Diffusion coefficient of an exclusion process with longer or concerted jumps

Each site of an infinite chain is empty (0) or holds a particle (1). Strings of adjacent sites change at these rates:
0100 ⇌ 0010: 1 both ways
0101 ⇌ 0011: 4 both ways
1100 ⇌ 1010: 4 both ways
1101 ⇌ 1011: 4 both ways
1000 ⇌ 0001: 1/2 both ways
1100 ⇌ 0011: 2 both ways
In equilibrium the sites are independent, and 0, 1 have probabilities 2/3, 1/3. Particles are conserved, so there is no gap: if nothing else is conserved, hydrodynamics predicts that a wave of small wave number k relaxes at the rate Dk². Bound the Green–Kubo coefficient D.

Bounds are rounded outwards (lower ones down, upper ones up). Percentages come from the printed bounds, and the one after “at least” is rounded down.

The density is 1/3, and the particle number's variance per site is χ = 2/9. By the Varadhan–Spohn formula, Dχ is the infimum of ΣPc(d + δG)². The sum is over the forward moves, of probability P, rate c and particle displacement d, and δG is the change in any weighted count G of local patterns. G = 0 gives Dχ ≤ (8/81) + (4/81)(4) + (4/81)(4) + (2/81)(4) + (8/81)(1/2)(9) + (4/81)(2)(16) = 212/81, so D ≤ 106/9.

Upper bounds. Let N count a pattern, with * for any site. Scaling one count optimally removes b²/A, where b = ΣPc·d·δG and A = ΣPc·δG². For G = N(1*11) − N(11*1), the flux Pc splits by (d, δG) as (1, −1): 1280/6561, (1, 0): 632/2187, (1, 1): 64/729, (1, 2): 136/6561, (3, −2): 16/59049, (3, −1): 368/59049, (3, 0): 716/19683, (3, 1): 368/59049, (3, 2): 16/59049, (4, −2): 32/6561, (4, −1): 224/6561, (4, 0): 392/6561. The distinct gains from a pattern of up to 4 sites that contains no 0, alone or less its mirror image:
G | b | A | D ≤
N(1*11) | −88/729 | 1688/6561 | 11.53
N(1*11) − N(11*1) | −176/729 | 2848/6561 | 11.18

Lower bounds. Take other reversible rates a, of either sign, on the same moves, such that forward minus backward rates in a window equal h(window less its last site) − h(window less its first). Then ΣPa·δG = 0 for every G, and Cauchy–Schwarz gives Dχ ≥ (ΣPad)²/Σ(Pa²/c).
With each rule padded to 4 sites, take a = 1 for 0100→0010, 1 for 0101→0011, 1 for 1100→1010, 6 for 1101→1011, 1 for 1000→0001, 5 for 1100→0011. Then h = [**1] + 2[*1*] + 4[*11] + [1**] − [1*1] + 4[11*] − 4[111], where brackets test a pattern. So Dχ ≥ (44/27)²/(94/81), and D ≥ 484/47.
With each rule padded to 6 sites, take a = 3 for 001000→000100, 4 for 001001→000101, 4 for 101000→100100, 5 for 101001→100101, 8 for 001010→000110, 1 for 001011→000111, 10 for 101010→100110, 3 for 101011→100111, 8 for 011000→010100, 10 for 011001→010101, 1 for 111000→110100, 3 for 111001→110101, 27 for 011010→010110, 19 for 011011→010111, 19 for 111010→110110, 11 for 111011→110111, 4 for 010000→000010, 4 for 010001→000011, 4 for 110000→100010, 4 for 110001→100011, 22 for 011000→000110, 21 for 011001→000111, 21 for 111000→100110, 20 for 111001→100111. Then h = 4[***1*] + 7[**1**] + [**1*1] + 23[**11*] − 9[**111] + 4[*1***] − [*1**1] − 8[*1*1*] + 8[*1*11] + 23[*11**] − 27[*111*] + [*1111] − [1**1*] + [1*1**] + [1*1*1] − [1*111] + 8[11*1*] + [11*11] − 9[111**] − [111*1] + [1111*]. So Dχ ≥ (1682/243)²/(20.14), and D ≥ 10.70.

Optimizing over all patterns, or all such rates, within a window:
sites | independent choices of a | D ≥ | D ≤ | seconds
2 | – | – | 11.78 | 0.01
3 | – | – | 11.78 | <0.01
4 | 4 | 10.32 | 11.174 | 0.01
5 | – | – | 11.162 | 0.03
6 | 8 | 10.73 | 11.155 | 0.2
7 | – | – | 11.152 | 0.5
8 | 24 | 11.076 | 11.151 | 2
10 | 86 | 11.138 | – | 2

So 11.138 ≤ D ≤ 11.151, a width of 0.12% of the upper bound. The uncorrelated estimate G = 0 is too high by at least 5.6%. With the same rates at other densities (a on 8 sites, G on 7):
density | bound from G = 0 | D ≥ | D ≤
1/19 | 6.942 | 6.908 | 6.912
1/7 | 9.021 | 8.814 | 8.835
3/5 | 11.92 | 11.04 | 11.14
9/11 | 8.810 | 8.447 | 8.481